A lower bound on the ³P energy of Hf⁶⁴⁺, starting from three moments of the distance between electrons

In Hf⁶⁴⁺, N = 8 electrons move around a fixed nucleus of charge Z = 72. In atomic units their nonrelativistic Hamiltonian is H = Σ h_i + Σ 1/r_ij, with h = −½∇² − Z/r and the second sum over the 28 pairs. We bound E, the lowest energy with total spin S = 1, orbital angular momentum L = 1 and even parity, in the continuum and not just in a basis set. H conserves those and the z components of S and L, so we fix them all. States and levels of H always mean those of this sector. Working is shown rounded, but the final bounds have been verified in interval arithmetic from the exact integrals. Bounds on E are rounded outwards, and the windows between them come from the printed numbers. Some other working uses unrounded values, so its last digits may not match, and a number printed as zero may only be small.

Shells and pairs
The levels of h are −Z²/2n², which is −2592 for the K shell (1s) and −648 for the L shell (2s and 2p). Call everything orthogonal to them external, or X. There h ≥ −Z²/18 = −288.0. The lowest occupation of the shells is K²L⁶, with a one-electron energy of −(7/4)Z² = −9072. Its only ³P term comes from the configuration 1s² 2s² 2p⁴.

The mean of any function of r₁₂ in a pair state is a combination of the direct and exchange radial integrals F^k and G^k of its k-th Legendre component. For Z = 1 these are:
integral | r₁₂ | 1/r₁₂ | 1/r₁₂²
F⁰(1s,1s) | 35/16 | 5/8 | 2/3
F⁰(1s,2s) | 1007/162 | 17/81 | 0.09007
G⁰(1s,2s) | −896/19683 | 16/729 | 512/10935
F⁰(1s,2p) | 2549/486 | 59/243 | 0.08833
G¹(1s,2p) | −896/2187 | 112/2187 | 256/3645
F⁰(2s,2s) | 2167/256 | 77/512 | 4/105
F⁰(2s,2p) | 2001/256 | 83/512 | 17/420
G¹(2s,2p) | −837/256 | 45/512 | 3/56
F⁰(2p,2p) | 1815/256 | 93/512 | 11/210
F²(2p,2p) | −165/256 | 45/512 | 2/21

They scale as 1/Z, Z and Z². Here are the pair states at Z = 72, with the mean number of pairs that the ³P term has in each.
pair | number | integrals | ⟨r₁₂⟩ | ⟨1/r₁₂⟩ | ⟨1/r₁₂²⟩
1s² ¹S | 1 | F⁰ | 0.03038 | 45.00 | 3456
1s2s ¹S | 1 | F⁰ + G⁰ | 0.08570 | 16.69 | 709.6
1s2s ³S | 3 | F⁰ − G⁰ | 0.08697 | 13.53 | 224.2
1s2p ¹P° | 2 | F⁰ + (1/3)G¹ | 0.07095 | 18.71 | 579.3
1s2p ³P° | 6 | F⁰ − (1/3)G¹ | 0.07474 | 16.25 | 336.5
2s² ¹S | 1 | F⁰ | 0.1176 | 10.83 | 197.5
2s2p ¹P° | 2 | F⁰ + (1/3)G¹ | 0.09342 | 13.78 | 302.4
2s2p ³P° | 6 | F⁰ − (1/3)G¹ | 0.1237 | 9.562 | 117.3
2p² ¹S | 1/3 | F⁰ + (2/5)F² | 0.09489 | 15.61 | 469.0
2p² ³P | 4 | F⁰ − (1/5)F² | 0.1003 | 11.81 | 172.8
2p² ¹D | 5/3 | F⁰ + (1/25)F² | 0.09811 | 13.33 | 291.3
The pairs 2s² ¹S and 2p² ¹S have the same symmetry. The element between them, −G¹(2s,2p)/√3, is 0.02622 for r₁₂ and −3.654 for 1/r₁₂.

The upper bound
Summed over the pairs, the repulsion is 45.00 + 16.69 + 3·13.53 + 2·18.71 + 6·16.25 + 10.83 + 2·13.78 + 6·9.562 + (1/3)·15.61 + 4·11.81 + (5/3)·13.33 = 407.7, so the hydrogenic state has the energy −8664.3. With Z − q in place of Z in its orbitals, it has −(7/4)(Z² − q²) + 5.662(Z − q). That is least at q = 1.62, and gives E ≤ −8668.9. Hydrogenic orbitals with the separate charges 71.6 for 1s, 70 for 2s and 68.8 for 2p, made orthogonal in order of n, give E ≤ −8671.4.

A first lower bound
Bazley's inequality says that 1/r₁₂ ≥ Π(Π r₁₂ Π)⁻¹Π for any projector Π on pair states. For each pair we may choose Π according to where the other electrons are, since that commutes with everything that acts on the pair. Take Π to project on the KK, KL or LL pair states, whichever makes the number of K electrons 2. The resulting Hamiltonian conserves the occupation of the shells. With two K electrons, each pair within the K and L shells keeps a repulsion of 1/⟨r₁₂⟩. The exception is 2s² ¹S with 2p² ¹S, whose 2 × 2 matrix has to be inverted. That gives them 9.064 and 11.23, with −2.504 between them. All other pairs keep nothing.

In K²L⁶ the repulsion kept is 32.91 + 11.67 + 3·11.50 + 2·14.09 + 6·13.38 + 9.064 + 2·10.70 + 6·8.084 + (1/3)·11.23 + 4·9.974 + (5/3)·10.19 = 327.1, which gives an energy of −8744.9. In K²L⁵X, the K and L electrons must have spin 1/2 or 3/2. Of such terms, 1s² 2s² 2p³ ⁴S° keeps the least repulsion, 32.91 + 11.67 + 3·11.50 + (3/2)·14.09 + (9/2)·13.38 + 9.064 + (3/2)·10.70 + (9/2)·8.084 + 3·9.974 = 251.8. In the same way, each other occupation that occurs in the sector has a floor under its energy.
occupation | one-electron energy ≥ | lowest term | repulsion kept | floor
K²L⁵X | −8712.0 | 1s² 2s² 2p³ ⁴S° | 251.8 | −8460.2
K²L⁴X² | −8352.0 | 1s² 2s² 2p² with 1s² 2p⁴ ³P | 187.2 | −8164.8
KL⁶X | −6768.0 | – | 0 | −6768.0
KL⁵X² | −6408.0 | – | 0 | −6408.0
L⁷X | −4824.0 | – | 0 | −4824.0
L⁶X² | −4464.0 | – | 0 | −4464.0
Of the remaining occupations that symmetry doesn't rule out, K²L³X³ has the lowest floor, −7859.6.
Every floor is higher, so E ≥ −8744.9.

Spending the spare energy
The other occupations have energy to spare, and we can trade it for more repulsion in the lowest one. Write V = 1/r₁₂, W = Π(Π r₁₂ Π)⁻¹Π and Q = 1 − Π. Bazley's inequality loses Δ = ΠVΠ − W. For any operator Y, expanding (1 − r₁₂Y)†V(1 − r₁₂Y) ≥ 0 gives V ≥ Y + Y† − Y†r₁₂Y. With Y = (1 − τ)W + τVΠ, that is V ≥ ΠVΠ − (1 − τ)²Δ + τ(QVΠ + ΠVQ). The last term takes the pair out of Π, and we remove it by completing a square with any κ > 0:
V ≥ ΠVΠ − (1 − τ)²Δ − τ²σ²/κ − κQ, where σ² = ΠV²Π − (ΠVΠ)².
The best τ is Δκ/(Δκ + σ²), which recovers τΔ. In return, a pair that is outside Π now attracts with strength κ. We use this only where the other electrons' shells are those of K²L⁶ less a pair in Π, with its own κ and τ for KK, KL and LL pairs, and keep Bazley's inequality elsewhere.

For example, 1s2p ³P° has Δ = 16.25 − 1/0.07474 = 2.87 and σ² = 336.5 − 16.25² = 72.4. For small κ a class of pairs recovers about κΔ²/σ². Q can be divided as well. Let a pair with both electrons external pay κ′ in place of κ. If σ′² is the share of σ² that comes from such states, then σ²/κ becomes (σ² − σ′²)/κ + σ′²/κ′. Finding σ′² takes further exact integrals, beyond the three moments. Summed over the pairs:
pairs | Δ | σ² | σ′² | Δ²/σ²
KK | 12.1 | 1431 | 993 | 0.10
KL | 37.6 | 1447 | 536 | 0.98
LL | 30.8 | 840 | 469 | 1.1

Each other occupation pays for every pair whose removal leaves the same shells as removing a pair from K²L⁶. Its spare energy, the height of its floor above −8744.9, has to cover both that payment and the gain in the bound.
occupation | spare energy | payment
K²L⁵X | 284.7 | 2κ_KL + 5κ_LL
K²L⁴X² | 580.0 | κ′_LL
KL⁶X | 1977 | κ_KK + 6κ_KL
KL⁵X² | 2337 | κ′_KL
L⁷X | 3921 | 7κ_KK
L⁶X² | 4281 | κ′_KK

The occupation with the least to spare for each payment is K²L⁵X. A unit of its spare energy buys at first 0.98/2 = 0.49 from KL pairs or 1.1/5 = 0.23 from LL pairs, if κ′ = κ. It pays nothing for KK pairs, so only the other occupations limit κ_KK. We optimize the prices in several forms, to two digits, and note which occupation has the least left over.
form | κ_KK | κ_KL | κ_LL | κ′_KK | κ′_KL | κ′_LL | least left over | gain
all equal | 35 | 35 | 35 | 35 | 35 | 35 | K²L⁵X | 38.0
only KK pairs | 550 | 0 | 0 | 550 | 0 | 0 | L⁷X | 9.9
only KK and KL pairs | 550 | 120 | 0 | 550 | 120 | 0 | K²L⁵X | 38.4
only KK and LL pairs | 550 | 0 | 50 | 550 | 0 | 50 | K²L⁵X | 29.9
κ′ = κ in each class | 550 | 63 | 22 | 550 | 63 | 22 | K²L⁵X | 47.1
all free | 550 | 61 | 21 | 4200 | 2200 | 520 | K²L⁵X | 57.2

The proof
KK pairs: σ²/κ is 438/550 + 993/4200 = 1.03, so take τ = 0.92 ≈ 12.1/(12.1 + 1.03). The loss is 0.08²·12.1 + 0.92²·1.03 = 0.951.
KL pairs: σ²/κ is 911/61 + 536/2200 = 15.2, so take τ = 0.71 ≈ 37.6/(37.6 + 15.2). The loss is 0.29²·37.6 + 0.71²·15.2 = 10.8.
LL pairs: σ²/κ is 371/21 + 469/520 = 18.6, so take τ = 0.62 ≈ 30.8/(30.8 + 18.6). The loss is 0.38²·30.8 + 0.62²·18.6 = 11.6.
So K²L⁶ keeps a repulsion of 407.7 − 23.4 = 384.3, for an energy of −8687.7. After paying, the lowest other floors are −8460.2 − 2·61 − 5·21 = −8687.2 for K²L⁵X, −8164.8 − 520 = −8684.8 for K²L⁴X² and −4824.0 − 7·550 = −8674.0 for L⁷X.

Result
−8687.7 ≤ E ≤ −8671.4. The window of 16.3 is 4.0% of the hydrogenic state's repulsion, where Bazley's inequality alone left 73.5.